Weighted clusters for the spin-1/2 Heisenberg model in a field on the pendant-spin square lattice, J = (1, 1), h = 2

Spins 1/2 sit on the infinite square lattice with one extra site hanging from every site. Its 2D cell has two sites (A, B), and A(1,0) is A shifted by (1,0) cells. Each cell's three bonds form two symmetry classes:
class 1, J₁ = 1: A–A(1,0), A–A(0,1) (making a connected net)
class 2, J₂ = 1: A–B (to the pendant sites, making dimers)
H = Σ J Sᵢ·Sⱼ − h Σ Sᶻᵢ counts each bond once, with h = 2 and ħ = 1. Bound the ground-state energy per site, e.

Bounds are rounded outwards (lower ones down, upper ones up), and the levels in the term-by-term sum down. Unless stated otherwise, gaps and percentages come from the printed numbers.

Let c₁, c₂ be the means of ⟨S·S⟩ over each class and m(A), m(B) those of ⟨Sᶻ⟩ over each letter's sites. Then e = c₁ + 0.5 c₂ − m(A) − m(B). Let each bond take the field 0.4 |J| from an A site and 2|J| from a B site. One bond splits by its total Sᶻ, with levels −0.75, 0.25, −0.15, 0.65 in class 1; −0.25 ± √0.89, −0.95, 1.45 in class 2. Term by term, e ≥ −0.75 − (1/2) × 1.1934 = −1.3467.

Any state bounds e from above. These repeat a unit along the given cell vectors, perhaps with commuting or disjoint gates on top, so that interval arithmetic can evaluate them on the infinite lattice.
optimized unit | repeated by | e ≤
four unentangled spins | (1,1) (1,−1) | −0.8349
four spins with 6 commuting gates exp(−iθSᶻSᶻ), one a bond, in local axes | (1,1) (1,−1) | −0.8896
one 16-site cluster | (2,−2) (1,3) | −0.8783
one 16-site cluster joined by two 4-site gates | (2,2) (2,−2) | −0.8996

For Anderson's cluster bound, spread one cell's total couplings, 2 for c₁, 1 for c₂, −2 for m(A) and −2 for m(B), over the matching terms in a cluster, to make an operator W. Averaged over its symmetry copies, ⟨W⟩ = 2e in the ground state, so e ≥ λ/2 for its lowest eigenvalue λ. The weights can be tuned, and other terms added with weights that cancel over equivalent places, since neither changes that average. These are six of 41 clusters tried with tuned weights, each the best trade-off of bound and simplicity in its size range, except III, picked as a weaker contrast:
I, A with four of its five neighbours: A, A(−1,0), A(0,1), A(0,−1), B
II, A with its five neighbours: A, B, A(1,0), A(−1,0), A(0,1), A(0,−1)
III, a class-1 square with four of its twelve neighbours: A, A(1,0), A(1,1), A(0,1), B, B(1,0), B(0,1), B(1,1)
IV, A with its five neighbours and three further sites: A, A(−1,0), A(1,0), A(0,1), A(0,−1), B, B(−1,0), A(−1,1), A(−1,−1)
V, a class-1 square with eight of its twelve neighbours: A, A(1,0), A(1,1), A(0,1), B, B(1,1), A(−1,0), A(1,2), A(−1,1), A(0,2), A(0,−1), A(2,1)
VI, a class-1 square with ten of its twelve neighbours: A, A(1,0), A(1,1), A(0,1), B, B(1,1), A(−1,0), A(1,2), A(−1,1), A(0,2), A(0,−1), A(2,1), A(2,0), A(1,−1)

The table has certified lower bounds on e, with the number of free weights in brackets. The gap is from a row's best bound to the best trial state's energy, relative to that energy's magnitude, 0.8996.
cluster | sites | bonds by class | equal weights | tuned weights | added pair terms | added three-site terms | gap | seconds
I | 5 | 3+1 | −1.2820 | −0.9881 (3) | −0.9881 (7) | −0.9881 (13) | 9.8% | 0.2
II | 6 | 4+1 | −1.3020 | −0.9523 (1) | none free | none free | 5.9% | 0.6
III | 8 | 4+4 | −1.0244 | none free | none free | none free | 14% | 0.3
IV | 9 | 8+2 | −1.0758 | −0.9459 (10) | −0.9367 (40) | −0.9307 (162) | 3.5% | 6
V | 12 | 12+2 | −1.1360 | −0.9352 (10) | −0.9242 (56) | not run | 2.7% | 7
VI | 14 | 16+2 | −1.0723 | −0.9288 (6) | −0.9210 (38) | not run | 2.4% | 21
On VI, tuned weights close 83% of the gap from −1.0723 and added pair terms 4.5%. The 6 sites of II beat the 8 of III by 0.0721.

Number the sites of V from 1 to 12. Each row's terms share its weight evenly.
for | terms | equal weight | mean in a ground state of that W | tuned weight
c₁ | 1–2, 2–3 | 1/3 | −0.314 | 0.35
c₁ | 1–4, 3–4 | 1/3 | −0.245 | 0.69
c₁ | 1–7, 3–8 | 1/3 | −0.346 | 0.3
c₁ | 1–11, 3–12 | 1/3 | −0.332 | 0.28
c₁ | 4–9, 4–10 | 1/3 | −0.288 | 0.34
c₁ | 7–9, 8–10 | 1/3 | −0.106 | 0.04
c₂ | 1–5, 3–6 | 1 | −0.391 | 1
m(A) | 1, 3 | −0.4 | −0.374 | −1.21
m(A) | 2 | −0.2 | 0.463 | −0.11
m(A) | 4 | −0.2 | 0.271 | −0.37
m(A) | 7, 8 | −0.4 | 0.415 | −0.1
m(A) | 9, 10 | −0.4 | 0.153 | −0.13
m(A) | 11, 12 | −0.4 | 0.478 | −0.08
m(B) | 5, 6 | −2 | 0.461 | −2
Equal weights let m(A) be −0.374 on site 1 but 0.478 on the equivalent site 11. Tuning gives these two terms the weights −0.61 and −0.040, and both means become 0.111 in a mixture of the tuned W's lowest states. For total Sᶻ = 0, 1, 2, 3, 4, W's lowest levels are −1.8255, −1.8548, −1.8708, −1.8671, −1.8272, and no other sector goes below the least of them. With these rounded weights, interval Cholesky factorization proves W ≥ −1.8708, so e ≥ −0.9354. The table's −0.9352 comes from a separate certificate, with the weights tuned to seven decimals.

That optimum still tells apart operators that the lattice makes equivalent. Added terms equalize the sets (a), (b) and (c) in turn, each the best of up to four tried, using twelve of the 46 further free weights.
set | added terms | mean just before its turn | weight
(a) | SˣSˣ + SʸSʸ on 1–3 | 0.161 | −0.076
(a) | SˣSˣ + SʸSʸ on 1–9, 3–10 | 0.189 | −0.078
(a) | SˣSˣ + SʸSʸ on 2–4 | 0.194 | −0.02
(a) | SˣSˣ + SʸSʸ on 2–11, 2–12 | 0.232 | 0.087
(a) | SˣSˣ + SʸSʸ on 4–7, 4–8 | 0.189 | −0.009
(a) | SˣSˣ + SʸSʸ on 7–11, 8–12 | 0.253 | 0.063
(a) | SˣSˣ + SʸSʸ on 9–10 | 0.226 | 0.033
(b) | SˣSˣ + SʸSʸ on 1–8, 3–7 | −0.186 | 0.109
(b) | SˣSˣ + SʸSʸ on 1–12, 3–11 | −0.181 | 0.096
(b) | SˣSˣ + SʸSʸ on 2–9, 2–10 | −0.221 | −0.087
(b) | SˣSˣ + SʸSʸ on 7–10, 8–9 | −0.217 | −0.056
(b) | SˣSˣ + SʸSʸ on 9–11, 10–12 | −0.237 | −0.062
(c) | SˣSˣ + SʸSʸ on 1–10, 3–9 | 0.171 | −0.07
(c) | SˣSˣ + SʸSʸ on 2–7, 2–8 | 0.217 | 0.086
(c) | SˣSˣ + SʸSʸ on 4–11, 4–12 | 0.179 | −0.016
The 14 earlier weights are now 0.352, 0.651, 0.356, 0.348, 0.278, 0.015, 1, −1.295, −0.077, −0.345, −0.105, −0.088, −0.09, −2. With this rounding, W ≥ −1.8530, so e ≥ −0.9265, a gain of 0.0089. With unrounded weights, the three steps bring 62%, 28% and 10% of the gain. The table's −0.9242 comes from a separate certificate, with all 56 free weights tuned to seven decimals.

The best lower bound is the table's entry for VI with added pair terms, whose certificate isn't printed. So −0.9210 ≤ e ≤ −0.8996, which is 0.0647 to 0.0861 below the unentangled state's −0.8349. Diagonalizing 16 sites with periods (2,2) (2,−2) gives an uncertified −0.9248, which the lower bound rules out for the infinite lattice.
uncertified mean | optimum of cluster VI | best trial state | difference × coefficient in e
c₁ | −0.2995 | −0.2756 | 0.0239
c₂ | −0.0416 | −0.0203 | 0.0107
m(A) | 0.1242 | 0.1335 | −0.0093
m(B) | 0.4763 | 0.4805 | −0.0042
The last column adds up to 0.0211, which differs from cluster VI's gap of 0.0214 owing to rounding.

Retuning cluster V, without added terms, at other values of h gives these bounds, beside its uncertified means:
h | e ≥ | c₁ | c₂ | m(A) | m(B)
0.5 | −0.5780 | −0.31 | −0.39 | 0.01 | 0.26
1 | −0.6713 | −0.34 | −0.22 | 0.04 | 0.41
1.5 | −0.7943 | −0.34 | −0.12 | 0.08 | 0.45
2.5 | −1.0910 | −0.27 | 0.01 | 0.18 | 0.48
3 | −1.2628 | −0.23 | 0.05 | 0.22 | 0.49
4 | −1.6546 | −0.01 | 0.16 | 0.37 | 0.50
Used as a trial state at another h, the original ground state has energy e + (−0.5 m(A) − 0.5 m(B))(h − 2), which can't be below that row's bound. Since e ≤ −0.8996, h = 3 gives 0.5 m(A) + 0.5 m(B) ≤ (−1.2628 + 0.8996)/(−1) ≤ 0.364 and h = 1 gives 0.5 m(A) + 0.5 m(B) ≥ (−0.6713 + 0.8996)/1 ≥ 0.228.